Frustrated O(3) quantum rotors on the lattice of corner-sharing octahedra

Each site of the infinite lattice of corner-sharing octahedra (the anion sites of a cubic perovskite) has a unit vector n with 3 components, whose squared angular momentum L² has levels l(l + 1). A site has 8 neighbours.
H = ½ Σ L_i² + 0.2 Σ_⟨ij⟩ n_i·n_j.
Bound the ground-state energy per site, e.

Bounds are rounded outwards (lower ones down, upper ones up). Gaps come from the printed bounds.

Write the coupling as −0.8n·γn, where the matrix γ has −1/8 on bonds. Since (Σ n)² ≥ 0 on each triangle, −1 ≤ γ ≤ 1/2, and dropping L² gives e ≥ −0.4. Next give each bond the share |γ_ij| of its ends' kinetic energy. Its ground state is rotation invariant, and there it is |γ_ij| times the pendulum L² − 1.6 cos θ, with cos θ = −n_i·n_j, which is tridiagonal on the zonal harmonics C_l, since cos θ C_l = ((l + 1)C_(l+1) + l C_(l−1))/(2l + 1). Its off-diagonal entries are negative, so putting any positive numbers in place of the C_l bounds it by the least ratio of a row's value to its C_l. Successive ratios C_l/C_(l−1) = 0.236, 0.102, 0.0599, 1, 1, … give at least −0.3779. The shares add up to ½ per site, so e ≥ −0.189.

Completing a square gives L_i² ≥ div F_i − F_i² for any tangent field F_i. For a matrix B = b(γ), let F_i be the part of (Bn)_i tangent to the sphere, and s = n_i·(Bn)_i. Then L_i² ≥ 2(B_ii − s) + s² − (Bn)_i², and s² − 2s ≥ −1. What is left of H is a quadratic form in unit vectors, which its extreme eigenvalue bounds, so
e ≥ tr b − 1/2 − ½ max(b² + 1.6γ),
with the trace taken per site and the maximum over −1 ≤ γ ≤ 1/2. Closed walks give tr γ² = 8/8² = 1/8, tr γ³ = −16/8³ = −1/32, tr γ⁴ = 168/8⁴, tr γ⁵ = −720/8⁵ and tr γ⁶ = 5408/8⁶, while tr γ = 0.
b = 1.133 − 0.621γ has tr b = 1.133 and b² + 1.6γ = 1.283689 + 0.192814γ + 0.385641γ² ≤ 1.4766, so e ≥ −0.106.
b = 1.124 − 0.744γ − 0.251γ² has tr b ≈ 1.09263 and b² + 1.6γ = 1.263376 − 0.072512γ − 0.010712γ² + 0.373488γ³ + 0.063001γ⁴ ≤ 1.2753, so e ≥ −0.046.
b = 1.108 − 0.731γ − 0.287γ² − 0.129γ³ has tr b ≈ 1.07616 and b² + 1.6γ = 1.227664 − 0.019896γ − 0.101631γ² + 0.13373γ³ + 0.270967γ⁴ + 0.074046γ⁵ + 0.016641γ⁶ ≤ 1.2286, so e ≥ −0.039.
The spherical model's b = √(1.189 − 1.6γ) has tr b ≥ 1.0601 by Gauss quadrature, so e ≥ −0.035.

From above, independent rotors with |ψ|² = exp(κ cos θ), about axes that sum to zero on each triangle, have ⟨cos θ⟩ = m(κ) = coth κ − 1/κ and energy ¼κm − 0.4m². No κ that was tried goes below 0. Let |ψ|² be the distribution of the directions of Gaussian vectors, each component with covariance R = (0.8 + 1.1 − 1.6γ)^(−1/2). Their correlation ρ ≤ −0.0488 across bonds gives ⟨n_i·n_j⟩ = (8/(3π))ρ ₂F₁(½, ½; 5/2; ρ²) ≤ −0.0414. The kinetic energy is ⅛ of the Fisher information under rotations, which forgetting the lengths can't raise. So it is at most ¾(R_ii (R⁻¹)_ii − 1) ≤ 0.0158, and e ≤ 0.0158 − 0.8 × 0.0414 ≤ −0.017.

The table collects the lower bounds, by the degree of b. Gaps to −0.017 are relative to the best trial state's |e|, 0.017.
method | e ≥ | gap | seconds
single bonds | −0.189 | 1012% | –
degree 1 | −0.106 | 524% | 0.006
degree 2 | −0.046 | 171% | 0.009
degree 3 | −0.039 | 129% | 0.01
degree 5 | −0.035 | 106% | 0.02
degree 8 | −0.035 | 106% | 0.05
square root | −0.035 | 106% | 0.2
So −0.035 ≤ e ≤ −0.017. Second-order perturbation theory gives −(4 × 0.04)/6 ≈ −0.027, which isn't excluded.

With the coupling scaled, and the better lower bound's gap relative to the size of the upper bound:
factor | e ≥ (bonds) | e ≥ (square root) | e ≤ | state | gap
1/8 | −0.003331 | −0.000611 | −0.000296 | Gaussian | 106%
1/4 | −0.01322 | −0.00239 | −0.00116 | Gaussian | 106%
1/2 | −0.0517 | −0.0092 | −0.0045 | Gaussian | 104%
2 | −0.607 | −0.126 | −0.065 | Gaussian | 94%
4 | −1.674 | −0.445 | −0.227 | Gaussian | 96%
16 | −9.49 | −3.59 | −3.20 | product | 12%